Ising model on the lattice of coupled ladders, with J₁, J₁′, J₂, W and h

The infinite lattice of coupled ladders has sites (0,0), (3,0), repeated with periods (0,3) and (7,0), with metric R² = x² + y². Each site has a spin σ = ±1, and H = Σ J σᵢσⱼ + Σ W σᵢσⱼσₖ − Σ h σᵢ, counting each pair once, with couplings labelled by symmetry class. W acts on every image of the right triangle (0,0), (3,0), (0,3) (2 per site).

class | R² | example | pairs per site
1 | 9 | (0,0) to (0,3) | 1
1′ | 9 | (0,0) to (3,0) | 1/2
2 | 16 | (−4,0) to (0,0) | 1/2

Bound the ground-state energy per site, E₀, for (J₁, J₁′, J₂, W, h) = (3, −1, 2, 1, 3), (5, 2, −1, 1, 17) and (−8, 4, −6, 3, 3).

With spatial averages M = ⟨σ⟩, C = ⟨σᵢσⱼ⟩ and T = ⟨σᵢσⱼσₖ⟩, the energy per site is E = J₁C₁ + (1/2)J₁′C₁′ + (1/2)J₂C₂ + 2WT − hM. An inequality that holds in every state of a small cluster can be averaged over all the cluster's symmetry images. That makes it a linear constraint on these moments in any configuration, periodic or not. Below, a, b, c, … are the values on a cluster's sites, in order, and brackets give the classes of their pairs. Each step adds a constraint that the last optimum violates, and minimizes E again. The steps were picked from a wider search, with the final certificate known.

For (3, −1, 2, 1, 3), E = −3M + 3C₁ − (1/2)C₁′ + C₂ + 2T. Term by term, E ≥ −19/2 at the moments (M, C₁, C₁′, C₂, T) = (1, −1, 1, −1, −1).
On the pair a (0,0), b (0,3) [in class 1], L₁ = ⟨(1−a)(1−b)⟩ = 1 − 2M + C₁ ≥ 0. It was −2 at the last optimum; now linear programming gives E ≥ −13/2 at (0, −1, 1, −1, −1).
On the right triangle a (0,0), b (3,0), c (0,3) [ac in class 1; abc in T], ⟨(1−a)(1+b)(1−c) + (1+a)(1+b)(1+c)⟩ = 2 + 2M + 2C₁ + 2T, so L₂ = 1 + M + C₁ + T ≥ 0. It was −1; now E ≥ −11/2 at (1/3, −1/3, 1, −1, −1).
On (−4,0), (0,0) [in class 2], L₃ = ⟨(1−a)(1−b)⟩ = 1 − 2M + C₂ ≥ 0. It was −2/3; now E ≥ −29/6 at (1/3, −1/3, 1, −1/3, −1).
On (0,0), (3,0), (0,3) [ab in class 1′; abc in T], ⟨(1−a)(1+b)(1−c) + (1+a)(1−b)(1−c)⟩ = 2 − 2M − 2C₁′ + 2T, so L₄ = 1 − M − C₁′ + T ≥ 0. It was −4/3; now E ≥ −9/2 at (0, −1, 1, −1, 0).
The certificate is E + 9/2 = (3/2)L₁ + (3/2)L₂ + (1/2)L₃ + (1/2)L₄ + (1/2)(1 + C₂), in which no term is negative. From above, a search of periodic cells suggests σ = −1 only where x + 7y ≡ 0, 3 mod 14 (4-site cell). Per cell 4 of 4, 0 of 2 and 2 of 2 pairs are antiparallel, which matches the optimum, so E₀ = −9/2.
Relative to the ordering energy (a uniformly random configuration’s energy minus this one’s), 9/2, the gap went 111%, 44%, 22%, 7.4%, 0, and dropping one constraint reopens it to 44% (L₁), 33% (L₂), 7.4% (L₃) or 7.4% (L₄). For general couplings the multipliers are (2J₁ − J₁′ − 4W)/2 on L₁, (J₁′ + 4W)/2 on L₂, (2J₁′ + 6W + h − 2J₁)/2 on L₃, −J₁′/2 on L₄ and (2J₁ − 2J₁′ + J₂ − 6W − h)/2 on (1 + C₂). Varying J₁′ alone, the proof holds for −3/2 ≤ J₁′ ≤ −1/2.

For (5, 2, −1, 1, 17), E = −17M + 5C₁ + C₁′ − (1/2)C₂ + 2T. With L₁ to L₄, E ≥ −31/2 at (1, 1, −1, 1, −1).
On (0,0), (3,0) [in class 1′], L₅ = ⟨(1−a)(1−b)⟩ = 1 − 2M + C₁′ ≥ 0. It was −2; now E ≥ −61/6 at (1/3, −1/3, −1/3, 1, −1).
On the square a (0,0), b (3,0), c (0,3), d (3,3), add these lines, whose means follow the arrows:
  ac + bd → 2C₁
  abc + abd + acd + bcd → 4T
Over 2⁴ states the least sum is −2, so L₆ = 1 + C₁ + 2T ≥ 0. It was −4/3; now E ≥ −10 at (1/2, 0, 0, 1, −1/2).
The certificate is E + 10 = (39/8)L₁ + (7/4)L₄ + (11/4)L₅ + (1/8)L₆ + (1/2)(1 − C₂). Take σ = −1 only where 2x + y ≡ 0 mod 4 (8-site cell). Per cell 4 of 8, 2 of 4 and 0 of 4 pairs are antiparallel, which matches the optimum, so E₀ = −10.
Relative to the ordering energy, 10, the gap went 55%, 1.7%, 0, and dropping one constraint reopens it to 95% (L₁), 35% (L₄), 55% (L₅) or 1.7% (L₆). The simpler choice of σ = −1 only where 2x + 7y ≡ 0 mod 14 (4-site cell) has moments (1/2, 0, 0, 0, −1/2), so the certificate's nonzero term is 1 − C₂ = 1, and it lies (1/2)·1 = 1/2 above the lower bound.

For (−8, 4, −6, 3, 3), E = −3M − 8C₁ + 2C₁′ − 3C₂ + 6T. With L₁ to L₆, E ≥ −19 at (0, 1, −1, 1, −1).
On the sites of L₂, ⟨(1−a)(1−b)(1+c) + (1+a)(1−b)(1−c)⟩ = 2 − 2M − 2C₁ + 2T, so L₇ = 1 − M − C₁ + T ≥ 0. It was −1; now E ≥ −16 at (−1, 1, −1, 1, −1).
On the sites of L₅, L₈ = ⟨(1+a)(1+b)⟩ = 1 + 2M + C₁′ ≥ 0. It was −2; now E ≥ −13 at (0, 1, −1, 1, 0).
The certificate is E + 13 = 6L₇ + (3/2)L₈ + 2(1 − C₁) + (1/2)(1 + C₁′) + 3(1 − C₂). Take σ = −1 only where x ≡ 0 mod 2 (4-site cell). Per cell 0 of 4, 2 of 2 and 0 of 2 pairs are antiparallel, which matches the optimum, so E₀ = −13.
Relative to the ordering energy, 13, the gap went 46%, 23%, 0, and dropping one constraint reopens it to 46% (L₇) or 23% (L₈). As T = L₇ + (1/2)L₈ − (1 − C₁) − (1/2)(1 + C₁′), any configuration within ε of E₀ has −ε ≤ T ≤ (1/3)ε.

The searches whose results were kept took 0.5 s.